A one-dimensional cluster A₂BC with contact forces

The real line holds two bosons A of mass 4, one particle B of mass 2 and one particle C of mass 1. H = Σpᵢ²/2mᵢ + Σgᵢⱼδ(xᵢ − xⱼ) over six pairs (ħ = 1), where g(AA) = −1, g(AB) = −1, g(AC) = 0 and g(BC) = −2. Is A₂BC stable, and where is the bottom E of its spectrum?

Decimal bounds, including those on the margin of stability, are rounded outwards (lower ones down, upper ones up). Percentages come from the printed bounds.

A pair of reduced mass μ has the cusp exp(−κ|x|), with κ = −μg: κ(AA) = 1 × 2 = 2, κ(AB) = 1 × 4/3 = 4/3, κ(AC) = 0 × 4/5 = 0 and κ(BC) = 2 × 2/3 = 4/3. So A₂ is bound at −½ × 2 × 1 = −1, AB is bound at −½ × 4/3 × 1 = −2/3 and BC is bound at −½ × 4/3 × 2 = −4/3.

Hall–Post: the internal kinetic energy is the sum of the pairs' relative ones with weights (mᵢ + mⱼ)/11, and each weight divides that pair's energy. That gives E ≥ −1/(8/11) − 2 × (2/3)/(6/11) − (4/3)/(3/11) = −209/24 ≥ −8.7084.

Barta: E is at least the least Hψ/ψ of any positive ψ. The product ψ of the six cusps cancels every δ, and decays in each gap at the rate a = Σκ of the pairs spanning it. With vᵢ = −∂ᵢ ln ψ/mᵢ, the six orderings up to reflection have
ordering | a | v | Hψ/ψ = −Σ½mv² | probability
AABC | 10/3, 8/3, 4/3 | −5/6, 1/6, 2/3, 4/3 | −25/18 − 1/18 − 4/9 − 8/9 = −25/9 | 5/14
AACB | 10/3, 8/3, 4 | −5/6, 1/6, −4/3, 2 | −25/18 − 1/18 − 8/9 − 4 = −19/3 | 5/42
ABAC | 10/3, 14/3, 4/3 | −5/6, −2/3, 5/6, 4/3 | −25/18 − 4/9 − 25/18 − 8/9 = −37/9 | 10/49
ABCA | 10/3, 14/3, 10/3 | −5/6, −2/3, 4/3, 5/6 | −25/18 − 4/9 − 8/9 − 25/18 = −37/9 | 4/49
ACAB | 10/3, 14/3, 4 | −5/6, −4/3, 1/6, 2 | −25/18 − 8/9 − 1/18 − 4 = −19/3 | 10/147
BAAC | 4, 14/3, 4/3 | −2, −1/6, 5/6, 4/3 | −4 − 1/18 − 25/18 − 8/9 = −19/3 | 25/147
The least value, in AACB, ACAB and BAAC, proves E ≥ −19/3 ≥ −6.3334. The probabilities go as 1/Πa, and averaging gives E ≤ −31/7 ≤ −4.4285.

The v need not be a gradient. Squaring ∂ᵢ + mᵢvᵢ proves E ≥ −max Σ½mv² whenever the separation speeds of two neighbours, before and after their exchange, add up to at least −2g: 2 for AA, 2 for AB, 0 for AC and 4 for BC. The optimum rounds to this, with v reversed and negated in mirror images.
ordering | v | Σ½mv²
AABC | −0.96, 0.04, 0.79, 2.09 | 4.65455
AACB | −0.79, 0.21, −1.03, 1.67 | 4.65575
ABAC | −1, −0.41, 0.84, 1.46 | 4.6451
ABCA | −0.96, −0.53, 1.47, 0.85 | 4.64955
ACAB | −0.73, −1.1, 0.14, 1.71 | 4.6341
BAAC | −1.64, −0.23, 0.77, 1.14 | 4.631
In AABC, for instance, AA has 2 × 1 = 2, AB has 0.75 + 1.25 = 2 with ABAC and BC has 1.3 + 2.7 = 4 with AACB. Hence E ≥ −4.65575.

For an upper bound, let the rate in a gap depend freely on the two groups that it separates: a = 3.5 for A–ABC, 3.6 for B–A₂C, 1.6 for C–A₂B, 3 for A₂–BC and 4.7 for AB–AC.
ordering | probability, rounded to sum to 1 | v | Σ½mv² | contacts Σga
AABC | 0.3050 | −0.875, 0.125, 0.7, 1.6 | 3.333 | −3.5 − 3 − 3.2 = −9.7
AACB | 0.1355 | −0.875, 0.125, −0.6, 1.8 | 4.983 | −3.5 − 7.2 = −10.7
ABAC | 0.1947 | −0.875, −0.6, 0.775, 1.6 | 4.373 | −3.5 − 4.7 = −8.2
ABCA | 0.0890 | −0.875, −0.6, 1.2, 0.875 | 4.143 | −3.5 − 9.4 = −12.9
ACAB | 0.0865 | −0.875, −1.2, 0.275, 1.8 | 5.643 | −3.6
BAAC | 0.1893 | −1.8, −0.275, 0.775, 1.6 | 5.873 | −3.6 − 4.7 = −8.3
The unrounded entries give E ≤ −4.5242, and sums of 3, 8 and 24 such functions, with identical particles told apart and then symmetrized, give −4.5416, −4.5679 and −4.5720 (0.73 s).

Against E ≤ −4.5720, relative gaps are 90% for Hall–Post, 39% for Barta and 1.6% for the unrounded v, whose bound is −4.6453 (10 ms). Uncertified, the optimum's multipliers (and the trial state) give probability 0.250 (0.282) to AABC, 0.231 (0.214) to BAAC and 0.190 (0.195) to ABAC, the trial state's three likeliest orderings, while ⟨δ⟩ is 2.43 (2.45) for AA, 1.99 (1.94) for AB, 0.90 (0.98) for AC and 1.44 (1.41) for BC.

The same bound on the fragments gives thresholds of at least −3.0991 for C + A₂B, −7/3 for A₂ + BC, at least −2.1129 for A + ABC, at least −1.0001 for B + A₂C and −2/3 for AB + AC. So A₂BC is stable, by at least 1.4729, or about 32% of |E|.